Ground-state positivity for the transverse-field Ising model on a graph of five sites and seven bonds

Each site has a spin ½ with Pauli matrices X, Y, Z, and a string is a product of these. Without a trial state, bound ⟨O⟩ from below in every ground state, for
  (a) H = −Z₁Z₂ − Z₁Z₃ − Z₁Z₄ − Z₂Z₃ − Z₂Z₄ − Z₃Z₄ − Z₄Z₅ − X₁ − X₂ − X₃ − X₄ − X₅
    O = X₅
  (b) H = −Z₁Z₂ − Z₁Z₃ − Z₁Z₄ − Z₂Z₃ − Z₂Z₄ − Z₃Z₄ − Z₄Z₅ − 2X₁ − 2X₂ − 2X₃ − 5X₄ − 2X₅
    O = X₂

Lower bounds are rounded down. Percentages come from the rounded numbers as printed.

(a) No operator A can lower a ground state's energy E₀, so ⟨A†[H, A]⟩ = ⟨A†(H − E₀)A⟩ ≥ 0. Write Re for the Hermitian part. Squares have nonnegative means in any state. Take
  A₁ = 4Z₅ − 3iY₅
    [H, A₁] = 6Z₄X₅ + 8iY₅ − 6Z₅
    Re(A₁†[H, A₁]) = −48 + 18Z₄Z₅ + 50X₅
  A₂ = 3Z₅ − 2iY₅ − 2Z₄
    A₂†A₂ = 17 − 12X₅ − 12Z₄Z₅
Let W = 2Re(A₁†[H, A₁]) + 3A₂†A₂, and compare it with O term by term:
operator | coefficient in W | in 64·O
X₅ | 2·50 + 3·(−12) = 64 | 64
Z₄Z₅ | 2·18 + 3·(−12) = 0 | 0
1 | 2·(−48) + 3·17 = −45 | 0
So 64·O = W + 45. As ⟨W⟩ ≥ 0, ⟨O⟩ ≥ 45/64 ≥ 0.7031.

Numerically (uncertified) the mean is 0.749, of which the bound proves 94%.

(b) Take
  A₁ = Y₂ + 2iZ₂
    [H, A₁] = 2iZ₁X₂ + 2iX₂Z₃ + 2iX₂Z₄ − 4iZ₂ − 8Y₂
    Re(A₁†[H, A₁]) = −16 + 2Z₁Z₂ + 2Z₂Z₃ + 2Z₂Z₄ + 20X₂
Let W = Re(A₁†[H, A₁]):
operator | in W | in 20·O
X₂ | 20 | 20
Z₁Z₂ | 2 | 0
Z₂Z₃ | 2 | 0
Z₂Z₄ | 2 | 0
1 | −16 | 0
So 20·O = W + 16 − 2Z₁Z₂ − 2Z₂Z₃ − 2Z₂Z₄. As ⟨W⟩ ≥ 0 and no string's mean exceeds 1 in size, ⟨O⟩ ≥ (16 − 2 − 2 − 2)/20 = 1/2 = 0.5.

Numerically the mean is 0.856, of which the bound proves 58%.